A spin-5 Bose gas with collision energies 2, 0, 6, 2, 3, 7: bounds for all particle numbers

N bosons of spin f = 5 share one spatial mode, so each has 11 states. With n_F the number of pairs of total spin F = 0, 2, 4, 6, 8, 10,
H = 2 n₀ + 6 n₄ + 2 n₆ + 3 n₈ + 7 n₁₀.
Bound the ground-state energy E_N for every N, and the energy per pair e = lim 2E_N/N².

Bounds are rounded outwards (lower ones down, upper ones up), and the certificate's constant and x_F terms down. Gaps and percentages come from the printed numbers, and pair fractions are rounded to sum to 1.

The energy per pair is linear in the fractions x_F of pairs with each F, and any condensate bounds it from above. In one Zeeman state the x_F are squared Clebsch–Gordan coefficients, and the energies are about 7 for |5⟩, 5.105 for |4⟩, 4.342 for |3⟩, 5.041 for |2⟩, 4.146 for |1⟩ and 4.169 for |0⟩. The lowest has x = (0, 25/143, 20/143, 28/187, 504/2717, 1470/4199). Among all superpositions of two Zeeman states, the following have the two lowest interior minima. The state √p |4⟩ + √(1 − p) |−3⟩ has at most (97/19) p² + (7013/1615) (1 − p)² + 3.0811 p(1 − p), which is at most 3.110 at p = 11/25. The state √p |3⟩ + √(1 − p) |−1⟩ has at most (7013/1615) p² + 4.1458 (1 − p)² + 5.2025 p(1 − p), which is at most 3.420 at p = 0.47. Varying all 11 amplitudes gives e ≤ 3.073, with x ≈ (0.0003, 0.1776, 0.0005, 0.2910, 0.3068, 0.2238).

For k = 1, …, 10, the rank-k multipole's square, N + 2 Σ R_k(F) n_F with the 6j symbol R_k(F) = 11{5 5 F; 5 5 k}, isn't negative. So G_k = Σ R_k(F) x_F ≥ −1/(N − 1), which tends to 0. Minimizing over the x_F under such conditions bounds e from below. Start from e ≥ 0 at x₂ = 1, and each time impose the violated one that gains most. Bounds come from the unrounded minima.
1. G₁ = (−30 x₀ − 27 x₂ − 20 x₄ − 9 x₆ + 6 x₈ + 25 x₁₀)/30 is −0.9 there. Imposing G₁ ≥ 0 gives e ≥ 2.454, at x₂ = 2/11 and x₈ = 9/11. In its place, G₃ (which was −0.45) would give 1.086, G₈ (which was −0.45) would give 0.617 and G₆ (which was −0.38) would give 0.552.
2. G₂ = (390 x₀ + 277 x₂ + 60 x₄ − 149 x₆ − 174 x₈ + 225 x₁₀)/390 is −0.236 there. Imposing G₂ ≥ 0 gives e ≥ 2.771, at x₂ = 75/286, x₈ = 125/209 and x₁₀ = 69/494. In its place, G₃ (which was −0.36) would give 2.688 and G₈ (which was −0.042) would give 2.483.
3. G₃ = (−2730 x₀ − 1232 x₂ + 805 x₄ + 1036 x₆ − 924 x₈ + 900 x₁₀)/2730 is −25/91 there. Imposing G₃ ≥ 0 gives e ≥ 3.061, at x₂ ≈ 0.175, x₆ ≈ 0.294, x₈ ≈ 0.311 and x₁₀ ≈ 0.220. In its place, G₈ (which was −0.088) would give 2.889.
All 10 now hold. As Σ x_F = 1,
2 x₀ + 6 x₄ + 2 x₆ + 3 x₈ + 7 x₁₀ ≥ 3.0614 + 3.638 G₁ + 0.9692 G₂ + 1.054 G₃ + 2.6614 x₀ + 4.904 x₄,
so for every N, 3.0614 N(N − 1) − 5.6612 N ≤ 2E_N ≤ 3.073 N(N − 1). This certificate is rounded.

Unrounded, the best condensate has, for k ≤ 8, G₁ ≈ 0, G₂ ≈ 0.0076, G₃ ≈ 0, G₄ ≈ 0.15, G₅ ≈ 0.057, G₆ ≈ 0.015, G₇ ≈ 0.25, G₈ ≈ 0.037. With its energy rounded up to 3.073, the excess of 0.0116 over 3.0614 comes from the certificate's terms (multiplier times value in the unrounded state), led by 0.9692·0.00760 for G₂ (63%), 4.904·0.000488 for x₄ (21%) and 2.6614·0.000352 for x₀ (8%). The other 8% is rounding.

Any q of the bosons have at least the q-particle ground energy, so that energy per pair also bounds e. It can be taken for the plain H, or after subtracting the best multiples of the G_k.
q | levels | e ≥, plain | e ≥, with G_k | gap | time
2 | 6 | 0.000 | 3.061 | 1.0% | <1 ms
3 | 18 | 1.474 | 3.061 | 1.0% | 0.1 s
4 | 55 | 1.838 | 3.061 | 1.0% | 0.3 s
6 | 338 | 2.275 | 3.061 | 1.0% | 0.8 s
Gaps are shares of 140/33 − 3.073, the gain over the mean pair energy. So 3.061 ≤ e ≤ 3.073. With the energy capped at that upper bound, the linear program proves that the optimal condensate has x₀ ≤ 0.005 and a spin per boson, √(30 G₁), of at most 0.31.

At finite N, the bounds on E_N are:
N | ≥ (same certificate) | ≥ (linear program at this N) | ≤ (diagonalization) | ≤ (condensate)
5 | 16.4 | 18.3 | 21.5 | 30.8
6 | 28.9 | 29.9 | 34.2 | 46.1
8 | 63.0 | 63.0 | 70.8 | 86.1
9 | 84.7 | 84.7 | 93.5 | 110.7
12 | 168.0 | 168.0 | 179.5 | 202.9